A ±J spin glass on the two-leg ladder, repeating every 18 sites

The infinite two-leg ladder consists of the integer points (x, y) with y = 0 or 1, with metric R² = x² + y². Spins σ = ±1 have H = −Σ J σσ′, with bonds on the pairs at R² = 1. The couplings have period (9,0). A cell's sites are a (0,0), b (1,0), c (2,0), d (3,0), e (4,0), f (5,0), g (6,0), h (7,0), i (8,0), j (0,1), k (1,1), l (2,1), m (3,1), n (4,1), o (5,1), p (6,1), q (7,1), r (8,1). Two letters name a bond, which may cross into the next cell. Unless listed, J = 1.

Sample 1: J = −1 on aj, bk, de, dm, fg, fo, hi, jr, lm, op.
Sample 2: J = −1 on bk, cl, dm, hi, jr, mn, no, op.
Sample 3: J = −1 on aj, cl, hi, jr, kl, mn.
Sample 4: J = −1 on ab, ai, bk, dm, en, gp, kl, no.

Bound each sample's ground-state energy per cell, E₀, over all configurations of the infinite lattice.

Per cell, E = −S + 2W, where S is the sum of the strengths |J|, and W is that sum over the broken (positive) terms. A loop with a negative product of J is frustrated: it must break a bond. If such loops are weighted so that those through each term add to at most its strength, their total weight is at most W. Those tried here repeat no letter, and loops must close in the infinite lattice.

Sample 1 has S = 27. Its shortest candidates have 4 terms (bclk, efon, fgpo, hirq), and the best weights give W ≥ 3.
The certificate puts weight 1 on bclk, efon, hirq. So E₀ ≥ −27 + 2·3 = −21.
Setting σ = +1 only on e, f, j, k, m, n, o breaks fo, hi, kl, so W = 3 and E₀ = −21. A ground state can break terms with spare strength only at zero density, and here these are ab, ai, aj, cd, de, dm, fg, gh, gp, jk, jr, lm, mn, op, pq.

Sample 2 has S = 27. Its shortest candidates have 4 terms (abkj, airj, efon, fgpo, hirq), and the best weights give W ≥ 3.
The certificate puts weight 1 on abkj, fgpo, hirq. So E₀ ≥ −27 + 2·3 = −21.
Setting σ = +1 only on j, k, l, m, o breaks aj, fo, hi, so W = 3 and E₀ = −21. Strength is spare on ai, bc, cd, cl, de, dm, ef, en, gh, jr, kl, lm, mn, no, pq.

Sample 3 has S = 27. Its shortest candidates have 4 terms (abkj, cdml, denm, hirq), and the best weights give W ≥ 3.
The certificate puts weight 1 on abkj, cdml, hirq. So E₀ ≥ −27 + 2·3 = −21.
Setting σ = +1 only on j, l, m breaks dm, hi, jk, so W = 3 and E₀ = −21. Strength is spare on ai, bc, de, ef, en, fg, fo, gh, gp, jr, kl, mn, no, op, pq.

Sample 4 has S = 27. Its shortest candidates have 4 terms (airj, cdml, fgpo, ghqp), and the best weights give W ≥ 3.
The certificate puts weight 1 on airj, cdml, ghqp. So E₀ ≥ −27 + 2·3 = −21.
Setting σ = +1 only on a, j, k, m, n breaks gp, jr, lm, so W = 3 and E₀ = −21. Strength is spare on ab, bc, bk, de, ef, en, fg, fo, hi, jk, kl, mn, no, op, qr.

All this took 0.1 s.